Second-order bounds on the spatial extent of H₂GeO

H₂GeO is planar (yz), with Ge–O in that order along the twofold axis z. It has Ge–H = 1.55 Å, Ge–O = 1.64 Å and ∠HGeO = 123°. Ĥ is the Coulomb Hamiltonian of 10 electrons (32 more are frozen) in 9 orbitals: 10a₁² 4b₂² 11a₁² 4b₁² 5b₂² of Hartree–Fock (RHF) in cc-pVDZ, and the 4 virtual combinations closest to the STO-3G space. Its rounded integrals define a finite-basis problem, not the continuum one. Energies are in Eh, with totals counted from E(RHF) = −2151.295 Eh. The Fock levels are 10a₁ −0.708 (55% on Ge), 4b₂ −0.536 (44% on H), 11a₁ −0.488 (69% on O), 4b₁ −0.421 (77% on O), 5b₂ −0.420 (77% on O), 5b₁ 0.137 (78% on Ge), 12a₁ 0.254 (47% on H), 6b₂ 0.461 (59% on Ge) and 13a₁ 0.511 (66% on Ge). Percentages are uncertified weights of orbitals on sets of like atoms and, below, of vectors in excitations i → a of the RHF determinant (only the largest are listed).

ψ is the lowest of 1408 ¹A₁ states (in C₂v), and A is the spatial extent, Σr² over the 10 active electrons, about the centre of nuclear charge (in a₀²). Operators are projected on these states. Enclose ⟨A⟩ in ψ with a width quadratic in the error of the trial states φ: configuration interaction truncated by excitation rank. A sharp floor under the second level may be used. Bounds are rounded outwards. Widths are taken from the printed bounds; other table entries, intermediate steps and diagnostics use unrounded values.

As exceptions, shares of the width and ratios quoted in the text come from the printed numbers. The bound s on the sine of φ's angle to ψ is rounded up.

The one-electron matrix of A has the rounded eigenvalues 4.79, 5.45, 6.33, 6.71, 8.65, 8.66, 9.69, 13.36, 13.49. Filling the unrounded ones from either end with 5 pairs gives A₋ = 63.8 ≤ A ≤ A₊ = 107.7. The second ¹A₁ level (71% 4b₁ → 5b₁), rounded down, is β = 0.188. A verified Cholesky factorization of Ĥ − β plus a rank-one term proves that only ψ lies below it (this step needs the whole matrix, and is not timed below). Let E and a be the means in φ, r = (Ĥ − E)φ, σ = ‖r‖ and f = (A − a)φ. By Temple and Eckart, the sine of φ's angle to ψ is at most s = σ/√(σ² + (β − E)²).

For x ⊥ φ, subtracting [Ĥ, |x⟩⟨φ| − |φ⟩⟨x|] from A leaves ⟨A⟩ unchanged since ψ is an eigenstate (the hypervirial theorem). In φ, the mean becomes a′ = a − 2⟨r, x⟩ and the spread ρ = ‖f − Kx‖, where K is Ĥ − E projected off φ. Splitting ψ along and across φ then puts ⟨A⟩ between a′ ∓ 2sρ + s²(A∓ − a′ ∓ 2σ‖x‖), and solving Kx ≈ f removes the term linear in s.

CISDTQ5 has E = −0.0901 and σ = 0.01149, so s = 0.01149/√(0.01149² + 0.2781²) < 0.0414. It has a = 91.2547, ‖f‖ = 6.697 and ⟨r, f⟩ = 9.27×10⁻⁵. On f, K has mean 0.72726 and root mean square 0.73288, so the best multiple is x = (0.72726/0.73288²) f = 1.35 f, with ρ = 6.697×√(1 − (0.72726/0.73288)²) ≈ 0.828. With x minimizing ρ among m vectors f, Kf, …:
m | ms | ρ | ‖x‖ | a′ | 2sρ | lower | upper
0 | – | 6.70 | 0 | 91.2547 | 0.553 | 90.6 | 91.9
1 | 9 | 0.828 | 9.07 | 91.2544 | 0.0684 | 91.13 | 91.36
2 | 26 | 0.479 | 9.24 | 91.2529 | 0.0396 | 91.16 | 91.33
4 | 51 | 0.233 | 9.35 | 91.2539 | 0.0193 | 91.18 | 91.31
8 | 72 | 0.0730 | 9.42 | 91.2537 | 0.00603 | 91.200 | 91.289
16 | 100 | 0.00212 | 9.44 | 91.2537 | 0.000175 | 91.206 | 91.283
32 | 180 | 1.01×10⁻⁶ | 9.44 | 91.2537 | 8.37×10⁻⁸ | 91.206 | 91.283

At m = 16 the bounds are 91.2537 − 0.000175 − 0.00171×(27.45 + 0.22) and 91.2537 + 0.000175 + 0.00171×(16.45 + 0.22). The two terms in ρ are then 0.45% of the width, against 85% at m = 0. The last x is 34% 10a₁ → 12a₁, 30% 4b₂ → 6b₂ and 11% 5b₂ → 6b₂, and its largest contributions to a′ − a are −0.00013 (10a₁ 4b₂ 11a₁² 4b₁² → 5b₁² 12a₁ 6b₂ 13a₁²), −8.7×10⁻⁵ (4b₂² 11a₁ 4b₁² 5b₂ → 5b₁² 12a₁² 6b₂ 13a₁) and −7.8×10⁻⁵ (10a₁² 11a₁² 4b₁² → 5b₁² 12a₁² 13a₁²).

Diagonalization gives 91.2537, from which these errors are counted. Each row uses the first m within 15% of its best width (before clipping to A's range), and the last column divides its width by 0.419, the distance from RHF's 91.673 to the uncertified true 91.254 (A₋ or A₊ marks a bound no better than that):
φ | dimension | σ | s | error of a | of the last a′ | width at m = 0 | m used | lower | upper | relative width
RHF | 1 | 0.329 | 0.869 | 0.42 | 0.020 | 44 | 2 | A₋ | A₊ | 100
CISD | 73 | 0.136 | 0.451 | 0.0078 | 0.017 | 22 | 2 | 84 | 96 | 29
CISDT | 289 | 0.0865 | 0.301 | 0.045 | 0.0065 | 13 | 4 | 88.4 | 93.1 | 11
CISDTQ | 737 | 0.0341 | 0.122 | 0.00087 | 0.00077 | 4.0 | 8 | 90.81 | 91.54 | 1.7
CISDTQ5 | 1144 | 0.0115 | 0.0414 | 0.00099 | 7.8×10⁻⁵ | 1.3 | 16 | 91.206 | 91.283 | 0.18
CISDTQ56 | 1357 | 0.00367 | 0.0132 | 2.8×10⁻⁵ | 5.4×10⁻⁶ | 0.37 | 16 | 91.2488 | 91.2566 | 0.019

From CISD to CISDTQ56, s falls 34-fold, the plain width 59-fold and the corrected one 1500-fold. The RHF value, 91.67279, is first excluded by CISDTQ, and CISDTQ56 proves that correlation in this space lowers ⟨A⟩ by 0.4161 to 0.4240 a₀². Of the uncertified shift, −0.419, changes of occupation (chiefly 11a₁ −0.036, 4b₁ −0.072, 5b₁ +0.075, 12a₁ +0.051 and 6b₂ +0.026) supply −0.203. The other −0.216 is off-diagonal, A_pq times the density matrix, with its largest terms from 10a₁–12a₁ (2×3.27×(−0.0246) ≈ −0.16), 4b₁–5b₁ (2×0.731×(−0.0945) ≈ −0.14) and 11a₁–13a₁ (2×1.87×0.0350 ≈ 0.13).

Changing Ge–O from 1.64 Å, with new orbitals, CISDTQ56 gives:
Ge–O | RHF | range | s | m | ρ | a′ | lower | upper
1.40 Å | 82.46 | [59.9, 96.1] | 0.0059 | 16 | 0.0012 | 82.2454 | 82.2446 | 82.2459
1.90 Å | 102.31 | [68.9, 121.9] | 0.025 | 16 | 0.0068 | 101.623 | 101.604 | 101.636
2.20 Å | 115.36 | [75.8, 140.8] | 0.026 | 16 | 0.035 | 114.500 | 114.471 | 114.520
2.60 Å | 135.23 | [80.9, 170.6] | 0.049 | 32 | 0.0021 | 133.53 | 133.40 | 133.62

So ⟨A⟩ rises at each step from 1.40 Å to 2.60 Å.